Order of two Bloch levels at k = (1/2, 0, 1/2) in a body-centred tetragonal lattice with space group I4/mmm

A particle in the infinite continuum has H = −∇² + V, with

V = 2.5 C₁ + 2 C₂
C₁ = cos x cos z + cos y cos z
C₂ = cos 2x cos 2y

The coordinates are the phases bᵢ·r of the conventional cell's reciprocal basis, so ∇² = ∂x² + ∂y² + 1.5∂z², with energies in units of ħ²b₁²/2m. Reciprocal vectors G = (h, j, l) have integer entries with h + j + l even, and |G|² = h² + j² + 1.5l².

At Bloch vector k = (1/2, 0, 1/2), sector A is odd under (x, y, z) → (−x, y, −z) and (−x, −y, −z). Sector B is even under (x, −y, z) and (−x, −y, −z). Bound their lowest levels, E_A and E_B, and Δ = E_B − E_A.

Bounds are rounded outwards (lower ones down, upper ones up). Percentages, and bounds on Δ for this V, come from the printed numbers.

Term by term V ≥ −(2.5×2 + 2×1) = −7, and subdividing the cell proves V ≥ v = −4.9.

Sector A has symmetrized waves of kinetic energy 0.625, 1.625, 2.625, …, of which 15 are needed.

function | kinetic energy t | mean square
f₁ = sin(x/2 + z/2) | 0.625 | 1/2
f₂ = sin(x/2 − z/2) cos y | 1.625 | 1/4
f₃ = sin(3x/2 − z/2) | 2.625 | 1/2
f₄ = sin(3x/2 + z/2) cos y | 3.625 | 1/4
f₅ = sin(x/2 − 3z/2) | 3.625 | 1/2
f₆ = sin(x/2 + z/2) cos 2y | 4.625 | 1/4
f₇ = sin(x/2 + 3z/2) cos y | 4.625 | 1/4
f₈ = sin(3x/2 + 3z/2) | 5.625 | 1/2
f₉ = sin(3x/2 − z/2) cos 2y | 6.625 | 1/4
f₁₀ = sin(3x/2 − 3z/2) cos y | 6.625 | 1/4
f₁₁ = sin(5x/2 − z/2) cos y | 7.625 | 1/4
f₁₂ = sin(x/2 − 3z/2) cos 2y | 7.625 | 1/4
f₁₃ = sin(5x/2 + z/2) cos 2y | 10.625 | 1/4
f₁₄ = sin(3x/2 + z/2) cos 3y | 11.625 | 1/4
f₁₅ = sin(5x/2 − z/2) cos 3y | 15.625 | 1/4

C₁f₁ = −(1/4) f₁ + (1/2) f₂ + (1/4) f₃ − (1/4) f₅ + (1/2) f₇ + (1/4) f₈
C₂f₁ = −(1/2) f₉ + (1/2) f₁₃
Vf₁ = −0.625 f₁ + 1.25 f₂ + 0.625 f₃ − 0.625 f₅ + 1.25 f₇ + 0.625 f₈ − f₉ + f₁₃
C₁f₂ = (1/4) f₁ − (1/4) f₂ + (1/4) f₄ + (1/4) f₅ + (1/4) f₆ − (1/4) f₇ + (1/4) f₁₀ + (1/4) f₁₂
C₂f₂ = −(1/4) f₄ + (1/4) f₁₁ − (1/4) f₁₄ + (1/4) f₁₅
Vf₂ = 0.625 f₁ − 0.625 f₂ + 0.125 f₄ + 0.625 f₅ + 0.625 f₆ − 0.625 f₇ + 0.625 f₁₀ + 0.5 f₁₁ + 0.625 f₁₂ − 0.5 f₁₄ + 0.5 f₁₅

So f₁ has energy θ = 0.625 − 0.625 = 0, and squared couplings (after normalization) w₂ = 1.25²/2 = 0.78125, w₃ = 0.625² = 0.390625, w₅ = 0.625² = 0.390625, w₇ = 1.25²/2 = 0.78125, w₈ = 0.625² = 0.390625, w₉ = 1²/2 = 0.5 and w₁₃ = 1²/2 = 0.5. Orthogonal to f₁ and f₂, H ≥ t + v ≥ 2.625 − 4.9 = −2.275. So E = −2.7 is a lower bound if the Schur complement of H − E on f₁ and f₂ is nonnegative. Each other function lowers that by at most the product of its couplings over t + v − E, which leaves 1/2 × [[a, b], [b, c]], with
a = 2.7 − 0.390625/0.425 − 0.390625/1.425 − 0.78125/2.425 − 0.390625/3.425 − 0.5/4.425 − 0.5/8.425 ≥ 0.898
c = 1.85 − 0.3984375/1.425 − 0.390625/2.425 − 0.1953125/4.425 − 0.3203125/5.425 − 0.125/9.425 − 0.125/13.425 ≥ 1.283
|b| = |0.625 + 0.390625/1.425 + 0.390625/2.425| ≤ 1.061
As a > 0 and ac ≥ b², E_A ≥ −2.7. From above, f₁ + u f₂ has energy (1.25 u + 0.5 u²)/(1 + 0.5 u²), and u = −0.82 gives E_A ≤ −0.51.

Sector B starts at t = 0.625, 1.625, 2.625, …, of which 15 are needed.

function | t | mean square
g₁ = cos(x/2 + z/2) | 0.625 | 1/2
g₂ = cos(x/2 − z/2) cos y | 1.625 | 1/4
g₃ = cos(3x/2 − z/2) | 2.625 | 1/2
g₄ = cos(3x/2 + z/2) cos y | 3.625 | 1/4
g₅ = cos(x/2 − 3z/2) | 3.625 | 1/2
g₆ = cos(x/2 + z/2) cos 2y | 4.625 | 1/4
g₇ = cos(x/2 + 3z/2) cos y | 4.625 | 1/4
g₈ = cos(3x/2 + 3z/2) | 5.625 | 1/2
g₉ = cos(3x/2 − z/2) cos 2y | 6.625 | 1/4
g₁₀ = cos(3x/2 − 3z/2) cos y | 6.625 | 1/4
g₁₁ = cos(5x/2 − z/2) cos y | 7.625 | 1/4
g₁₂ = cos(x/2 − 3z/2) cos 2y | 7.625 | 1/4
g₁₃ = cos(5x/2 + z/2) cos 2y | 10.625 | 1/4
g₁₄ = cos(3x/2 + z/2) cos 3y | 11.625 | 1/4
g₁₅ = cos(5x/2 − z/2) cos 3y | 15.625 | 1/4

C₁g₁ = (1/4) g₁ + (1/2) g₂ + (1/4) g₃ + (1/4) g₅ + (1/2) g₇ + (1/4) g₈
C₂g₁ = (1/2) g₉ + (1/2) g₁₃
Vg₁ = 0.625 g₁ + 1.25 g₂ + 0.625 g₃ + 0.625 g₅ + 1.25 g₇ + 0.625 g₈ + g₉ + g₁₃
C₁g₂ = (1/4) g₁ + (1/4) g₂ + (1/4) g₄ + (1/4) g₅ + (1/4) g₆ + (1/4) g₇ + (1/4) g₁₀ + (1/4) g₁₂
C₂g₂ = (1/4) g₄ + (1/4) g₁₁ + (1/4) g₁₄ + (1/4) g₁₅
Vg₂ = 0.625 g₁ + 0.625 g₂ + 1.125 g₄ + 0.625 g₅ + 0.625 g₆ + 0.625 g₇ + 0.625 g₁₀ + 0.5 g₁₁ + 0.625 g₁₂ + 0.5 g₁₄ + 0.5 g₁₅

Here θ = 0.625 + 0.625 = 1.25, and w₂ = 1.25²/2 = 0.78125, w₃ = 0.625² = 0.390625, w₅ = 0.625² = 0.390625, w₇ = 1.25²/2 = 0.78125, w₈ = 0.625² = 0.390625, w₉ = 1²/2 = 0.5 and w₁₃ = 1²/2 = 0.5. Keeping g₁ and g₂, with E = −2.43 below 2.625 − 4.9:
a = 3.68 − 0.390625/0.155 − 0.390625/1.155 − 0.78125/2.155 − 0.390625/3.155 − 0.5/4.155 − 0.5/8.155 ≥ 0.153
c = 2.34 − 1.0234375/1.155 − 0.390625/2.155 − 0.1953125/4.155 − 0.3203125/5.155 − 0.125/9.155 − 0.125/13.155 ≥ 1.14
|b| = |0.625 − 0.390625/1.155 − 0.390625/2.155| ≤ 0.106
As a > 0 and ac ≥ b², E_B ≥ −2.43. From above, g₁ + u g₂ has energy (1.25 + 1.25 u + 1.125 u²)/(1 + 0.5 u²), and u = −0.82 gives E_B ≤ 0.74.

So far −1.92 ≤ Δ ≤ 3.44, which leaves the order open. Now let P project on a sector's n functions of least kinetic energy, listed above or not. Ritz's upper bound ignores the rest. Schur's lower bound keeps the couplings to them, but lowers V to −4.9 among them. Aronszajn's lowers W = V + 4.9 ≥ 0 to WP(PWP)⁻¹PW, and also bounds the second level, which Temple's inequality needs.

sector | n | Ritz (upper) | Schur | Aronszajn | Temple | (upper − best lower)/splitting | time
A | 1 | 0.00 | −3.58 | −3.34 | no bound | 292% | 4 ms
A | 3 | −0.60 | −2.52 | −2.03 | no bound | 125% | 4 ms
A | 7 | −1.09 | −1.50 | −1.44 | −2.15 | 31% | 6 ms
A | 17 | −1.211 | −1.319 | −1.307 | −1.613 | 8.4% | 6 ms
A | 41 | −1.2790 | −1.2810 | −1.2809 | −1.2947 | 0.17% | 9 ms
A | 92 | −1.280523 | −1.280564 | −1.280563 | −1.281142 | 0.0035% | 24 ms
A | 203 | −1.28055883 | −1.28055889 | −1.28055889 | −1.28056006 | 5.2×10⁻⁶% | 90 ms
B | 1 | 1.25 | −3.49 | −3.31 | no bound | 399% | 4 ms
B | 3 | 0.59 | −2.19 | −1.53 | no bound | 185% | 4 ms
B | 7 | 0.24 | −0.73 | −0.52 | −4.23 | 66% | 5 ms
B | 17 | −0.081 | −0.166 | −0.161 | −0.610 | 7.0% | 6 ms
B | 41 | −0.1325 | −0.1372 | −0.1370 | −0.1903 | 0.39% | 10 ms
B | 92 | −0.136280 | −0.136319 | −0.136319 | −0.137200 | 0.0034% | 24 ms
B | 203 | −0.13631471 | −0.13631488 | −0.13631488 | −0.13632124 | 1.5×10⁻⁵% | 95 ms

Hence 1.14424395 ≤ Δ ≤ 1.14424418, and A is lower. Among all the levels at this k (uncertified), E_A is band 1 and E_B is band 2.

First-order perturbation theory gives Δ = 1.25. Second order gives 0 − 0.78125/1 − 0.390625/2 − 0.390625/3 − 0.78125/4 − 0.390625/5 − 0.5/6 − 0.5/10 ≈ −1.514 for A, which is provably too low, by about 20% of |Δ|. For B it gives 1.25 − 0.78125/1 − 0.390625/2 − 0.390625/3 − 0.78125/4 − 0.390625/5 − 0.5/6 − 0.5/10 ≈ −0.264, which is provably too low, by about 11% of |Δ|.

By Hellmann–Feynman, ⟨C⟩ is a level's slope in that term's amplitude. The means in the converged states are uncertified, and the last column is proved.

term | mean in f₁ | in state A | in g₁ | in state B | Δ without the term
C₁ | −1/4 | −1.03 | 1/4 | −0.66 | [−0.000001, 0.000001]
C₂ | 0 | −0.06 | 0 | −0.22 | [1.50, 1.51]